How heavy must a charge −3/4 be to bind to a hydrogen atom?

In atomic units and in the continuum, two distinguishable particles around a fixed centre 3 have H = p₁²/2 + p₂²/(2m) − 1/r₁₃ − 3/(4r₂₃) + 3/(4r₁₂). Bound m*, the infimum of the masses m for which H has a level below its continuum.

Final and intermediate bounds are rounded outwards (lower ones down, upper ones up), with their coefficients rounded in the safe direction. Gaps come from the printed bounds.

1. Projection. For m ≤ 4/3 the threshold is −1/2, and states with particle 1 outside e^(−r) have at least −1/8 − 9m/32 ≥ −1/2. With P the projector on that orbital, 1/r₁₂ ≥ P/√(r² + 1.74²), where r = r₂₃, by Cauchy–Schwarz and ⟨r₁₃²⟩ = 3 ≤ 1.74². So nothing binds unless particle 2 binds in −W, with rW = (3/4)(1 − u/√(1 + u²)) and u = r/1.74.

2. Hardy. Nothing binds if r²W ≤ 1/(8m). The slope of u²/√(1 + u²) is u(u² + 2)/(1 + u²)^(3/2), which rises until u = √2 and then stays above 1. The maximum of u − u²/√(1 + u²) lies at or below u = 0.79, since 0.79·2.6241/1.6241^(3/2) ≥ 1. There it equals u²/(1 + u²)^(3/2), which increases up to √2. So it's at most 0.79²/1.6241^(3/2) ≤ 0.302, and m* ≥ 1/(8·(3/4)·1.74·0.302) ≥ 0.317.

3. Bargmann. Binding needs 2m∫rW₊dr > 1. The integral is (3/4)·1.74·[u − √(1 + u²)] between 0 and ∞, or 1.305, so m* ≥ 1/(2·1.305) = 100/261 ≥ 0.383.

4. Glaser, Grosse, Martin and Thirring. Binding needs 6m²∫r³W₊²dr ≥ 1. Here ∫u(1 − u/√(1 + u²))₊²du = ln(2) − 1/2 ≤ 0.194, so m* ≥ 1/((3/4)·1.74·√(6·0.194)) ≥ 0.710.

5. Binding at m = 1.2. The two atoms now lie at −1/2 and −0.3375, and E is the bottom of H's spectrum. Any state's mean energy bounds E from above. Put r₁₂ = x + y, r₁₃ = x + z, r₂₃ = y + z, with volume r₁₂r₁₃r₂₃ dx dy dz. For the weight exp(−αx − βy − γz), let Π = αβγ. In units of 1/Π³, the overlap (the integral of 1) is 2(α + β + γ)(αβ + αγ + βγ) − 4Π, and the integral of 1/r₁₂ is 2α²β² + (α + β + γ)Π. By parts, ψ = e^(−F) has ⟨p²⟩ = ⟨∇²F⟩/2. Between two exponentials with exponents a, b and a′, b′ at a particle, its p² gives (a + b)(a′ + b′) − (ab′ + a′b)(1 − cos θ), with θ the angle there, and the integral of 1 − cos θ₁ is 4α²(β + γ). Take ψ = φ + χ/2, with φ = exp(2r₁₂ − 6r₁₃ − 7r₂₃) and χ = exp(−7r₁₃ − r₂₃).
φ² has (α, β, γ) = (8, 10, 26), Π = 2080 and overlap 2·44·548 − 4·2080 = 39904. 1/r₁₂ gives 2·80² + 91520 = 104320, 1/r₁₃ gives 2·208² + 91520 = 178048 and 1/r₂₃ gives 2·260² + 91520 = 226720.
Then p₁² gives −2·104320 + 6·178048 = 859648 and p₂² gives −2·104320 + 7·226720 = 1378400. The kinetic energy is (1/2)·859648 + (5/12)·1378400 = 3012472/3 and the net attraction is −(3/4)·104320 + 178048 + (3/4)·226720 = 269848.
φχ has (α, β, γ) = (11, 6, 21), Π = 1386 and overlap 2·38·423 − 4·1386 = 26604. 1/r₁₂ gives 2·66² + 52668 = 61380, 1/r₁₃ gives 2·231² + 52668 = 159390 and 1/r₂₃ gives 2·126² + 52668 = 84420. The three 1 − cos θ give 13068, 4608 and 29988.
Then p₁² gives 28·26604 + 14·13068 = 927864 and p₂² gives 5·26604 + 2·4608 = 142236. The kinetic energy is (1/2)·927864 + (5/12)·142236 = 523197 and the net attraction is −(3/4)·61380 + 159390 + (3/4)·84420 = 176670.
χ² has (α, β, γ) = (14, 2, 16), Π = 448 and overlap 2·32·284 − 4·448 = 16384. 1/r₁₂ gives 2·28² + 14336 = 15904, 1/r₁₃ gives 2·224² + 14336 = 114688 and 1/r₂₃ gives 2·32² + 14336 = 16384.
Then p₁² gives 7·114688 = 802816 and p₂² gives 16384. The kinetic energy is (1/2)·802816 + (5/12)·16384 = 1224704/3 and the net attraction is −(3/4)·15904 + 114688 + (3/4)·16384 = 115048.
Relative to φ², the other two have the weights (1040/693)³ ≈ 3.379872 and (1/4)·(65/14)³ ≈ 25.02050. The sums are about 539758 for the norm, 12986700 for the kinetic energy and 3745530 for the attraction.
Multiplying the exponents by λ gives ⟨H⟩ ≤ 24.0603λ² − 6.93927λ. At λ ≈ 0.1442, E ≤ −6.93927²/(4·24.0603) ≤ −0.50034. That is below −1/2.

Result: 0.710 ≤ m* ≤ 1.2. Relative to the mass at which the two atoms are degenerate, 16/9, the gaps are 49.7% (Hardy), 46.0% (Bargmann) and 27.6% (squared potential).

Second case. Two distinguishable particles around a fixed centre 3 have H = p₁²/2 + p₂²/(2m) − 1/r₁₃ − 0.8/r₂₃ + 0.8/r₁₂.

1. Projection. For m ≤ 75/64 the threshold is −1/2, and states with particle 1 outside e^(−r) have at least −1/8 − 0.32m ≥ −1/2. With P the projector on that orbital, 1/r₁₂ ≥ P/√(r² + 1.74²), where r = r₂₃, by Cauchy–Schwarz and ⟨r₁₃²⟩ = 3 ≤ 1.74². So nothing binds unless particle 2 binds in −W, with rW = 0.8(1 − u/√(1 + u²)) and u = r/1.74.

2. Hardy. Nothing binds if r²W ≤ 1/(8m). The maximum of u − u²/√(1 + u²) lies at or below u = 0.79, since 0.79·2.6241/1.6241^(3/2) ≥ 1. There it equals u²/(1 + u²)^(3/2), which increases up to √2. So it's at most 0.79²/1.6241^(3/2) ≤ 0.302, and m* ≥ 1/(8·0.8·1.74·0.302) ≥ 0.297.

3. Bargmann. Binding needs 2m∫rW₊dr > 1. The integral is 0.8·1.74·[u − √(1 + u²)] between 0 and ∞, or 1.392, so m* ≥ 1/(2·1.392) = 125/348 ≥ 0.359.

4. Glaser, Grosse, Martin and Thirring. Binding needs 6m²∫r³W₊²dr ≥ 1. Here ∫u(1 − u/√(1 + u²))₊²du = ln(2) − 1/2 ≤ 0.194, so m* ≥ 1/(0.8·1.74·√(6·0.194)) ≥ 0.665.

5. Binding at m = 1.2. The two atoms now lie at −1/2 and −0.384, and E is the bottom of H's spectrum. Take ψ = φ + χ/3, with φ = exp(3r₁₂ − 9r₁₃ − 11r₂₃) and χ = exp(−11r₁₃ − 2r₂₃).
φ² has (α, β, γ) = (12, 16, 40), Π = 7680 and overlap 2·68·1312 − 4·7680 = 147712. 1/r₁₂ gives 2·192² + 522240 = 595968, 1/r₁₃ gives 2·480² + 522240 = 983040 and 1/r₂₃ gives 2·640² + 522240 = 1341440.
Then p₁² gives −3·595968 + 9·983040 = 7059456 and p₂² gives −3·595968 + 11·1341440 = 12967936. The kinetic energy is (1/2)·7059456 + (5/12)·12967936 = 26799104/3 and the net attraction is −0.8·595968 + 983040 + 0.8·1341440 = 1579417.6.
φχ has (α, β, γ) = (17, 10, 33), Π = 5610 and overlap 2·60·1061 − 4·5610 = 104880. 1/r₁₂ gives 2·170² + 336600 = 394400, 1/r₁₃ gives 2·561² + 336600 = 966042 and 1/r₂₃ gives 2·330² + 336600 = 554400. The three 1 − cos θ give 49708, 20000 and 117612.
Then p₁² gives 66·104880 + 33·49708 = 8562444 and p₂² gives 16·104880 + 6·20000 = 1798080. The kinetic energy is (1/2)·8562444 + (5/12)·1798080 = 5030422 and the net attraction is −0.8·394400 + 966042 + 0.8·554400 = 1094042.
χ² has (α, β, γ) = (22, 4, 26), Π = 2288 and overlap 2·52·764 − 4·2288 = 70304. 1/r₁₂ gives 2·88² + 118976 = 134464, 1/r₁₃ gives 2·572² + 118976 = 773344 and 1/r₂₃ gives 2·104² + 118976 = 140608.
Then p₁² gives 11·773344 = 8506784 and p₂² gives 2·140608 = 281216. The kinetic energy is (1/2)·8506784 + (5/12)·281216 = 13111696/3 and the net attraction is −0.8·134464 + 773344 + 0.8·140608 = 778259.2.
Relative to φ², the other two have the weights (2/3)·(256/187)³ ≈ 1.710424 and (1/9)·(480/143)³ ≈ 4.202165. The sums are about 622530 for the norm, 35903000 for the kinetic energy and 6721070 for the attraction.
Multiplying the exponents by λ gives ⟨H⟩ ≤ 57.6728λ² − 10.7963λ. At λ ≈ 0.09360, E ≤ −10.7963²/(4·57.6728) ≤ −0.50526. That is below −1/2.

Result: 0.665 ≤ m* ≤ 1.2. Relative to the mass at which the two atoms are degenerate, 25/16, the gaps are 57.8% (Hardy), 53.8% (Bargmann) and 34.2% (squared potential).